A spin glass with unequal bonds on the honeycomb lattice, repeating every 32 sites

The infinite honeycomb lattice consists of the integer points (x, y) with x − y not divisible by 3, with metric R² = x² + xy + y². Spins σ = ±1 have H = −Σ J σσ′, with bonds on the pairs at R² = 1. The couplings have periods (4,4) and (−4,8). A cell's sites are a (1,0), b (0,1), c (2,1), d (0,2), e (1,2), f (3,2), g (−1,3), h (1,3), i (2,3), j (4,3), k (−1,4), l (0,4), m (2,4), n (3,4), o (−2,5), p (0,5), q (1,5), r (3,5), s (−2,6), t (−1,6), u (1,6), v (2,6), w (−3,7), x (−1,7), y (0,7), z (2,7), A (−2,8), B (0,8), C (1,8), D (−1,9), F (1,9), G (0,10). Two letters name a bond, which may cross into the next cell. Unless listed, J = 1.

Sample 1: J = −1 on ab, aw, br, de, dg, gk, ko, tx, uv, zC, BD; J = −2 on eh, qu; J = 2 on cA, fi, fG, mq, os, vz, xA; J = −3 on jG, mn, oF, st, xy, FG; J = 3 on fD, jn, kl, lp, pq, sw, yB.
Sample 2: J = −1 on cA, eh, gz, mq, os, rv, xy, CF; J = −2 on hi, jw, ko; J = 2 on aw, br, fi, im, kl, lp, nr, uv, zC, BD, FG; J = −3 on bd, tx, yB; J = 3 on hl, oF, xA.
Sample 3: J = −1 on aw, bd, cD, fD, jw, mn, os, oF, pt, rv; J = −2 on BC; J = 2 on aA, ce, eh, ko, nr, sw, yB; J = −3 on fG, gz; J = 3 on ab, dg, fi, hl, jn, jG, mq, uy, xy, xA, zC.
Sample 4: J = −1 on aw, aA, de, gk, hi, kl, lp, qu; J = −2 on cA, gz, pq; J = 2 on bd, ko, oF; J = −3 on vz, yB, zC; J = 3 on dg, mn, os, rv, xA, BC, BD.

Bound each sample's ground-state energy per cell, E₀, over all configurations of the infinite lattice.

Per cell, E = −S + 2W, where S is the sum of the strengths |J|, and W is that sum over the broken (positive) terms. A loop with a negative product of J is frustrated: it must break a bond. If such loops are weighted so that those through each term add to at most its strength, their total weight is at most W. Those tried here repeat no letter, and loops must close in the infinite lattice.

Sample 1 has S = 83. Its shortest candidates have 6 terms (abrnjw, awstxA, cehifD, jwsoFG, mnrvuq, pquyxt), and the best weights give W ≥ 4. Breaking ce, jw, nr, tx in every cell would pay for these, but gives abdehifDcA no break. Allowing up to 10, 12 terms (30, 46 candidates) gives 9/2, 5.
The certificate puts weight 1 on jwsoFG, mnrvuq, pquyxt, cehlpqmifD, abdehifDByxA. So E₀ ≥ −83 + 2·5 = −73.
Setting σ = +1 only on a, e, g, j, n, o, r, s, v, w, x, z, A, D, G, and reversing all spins with each step of (−4,8), breaks aA, ce, jw, qu, so W = 5 and E₀ = −73. The shortest loops proved 80% of W.

Sample 2 has S = 74. Its shortest candidates have 6 terms (abrnjw, awstxA, bdgzvr, cAxyBD, dehlkg, fDBCFG, gkoFCz, uvzCBy), and the best weights give W ≥ 11/2. Breaking ab, aA, cA in every cell and dg, gk, vz, BC, CF in 1/2 of the cells would pay for these, but gives bdecDByxtswjnr no break. Allowing up to 10, 12, 14 terms (32, 48, 138 candidates) gives 11/2, 11/2, 6.
The certificate puts weight 1/2 on awstxA, abrnjw, bdgzvr, dehlkg, fDBCFG, gkoFCz, uvzCBy, abrnmifGjw, cAxtpquyBD, cehifDByxA, awjGFoklptxA, bdecDByxtswjnr. So E₀ ≥ −74 + 2·6 = −62.
Setting σ = −1 only on b, c, e, f, i, j, m, n, o, r, x, A, B, D, F, G breaks ab, aA, cA, de, gz, BC, so W = 6 and E₀ = −62. The shortest loops proved 92% of W. A ground state can break terms with spare strength only at zero density, and here these are bd, fi, hi, hl, im, kl, ko, lp, mn, mq, nr, os, oF, pq, qu, rv, tx, uv, xA, yB, zC, FG.

Sample 3 has S = 82. Its shortest candidates have 6 terms (abdecA, awstxA, bdgzvr, cAxyBD, fDBCFG, jwsoFG, pquyxt, uvzCBy), and the best weights give W ≥ 4.
The certificate puts weight 1 on abdecA, jwsoFG, pquyxt, uvzCBy. So E₀ ≥ −82 + 2·4 = −74.
Setting σ = +1 only on a, b, j, n, r, s, t, w, z, C, F, and reversing all spins with each step of (−4,8), breaks cA, tx, vz, FG, so W = 4 and E₀ = −74.

Sample 4 has S = 74. Its shortest candidates have 6 terms (abdecA, abrnjw, cehifD, dehlkg, gkoFCz, himqpl, mnrvuq, uvzCBy), and the best weights give W ≥ 4.
The certificate puts weight 1 on abrnjw, gkoFCz, himqpl, uvzCBy. So E₀ ≥ −74 + 2·4 = −66.
Setting σ = +1 only on b, d, g, k, o, p, s, t, u, w, x, y, z, A, and reversing all spins with each step of (4,4), breaks ab, gk, hi, uv, so W = 4 and E₀ = −66.

All this took 0.5 s, with the cell's loops already listed.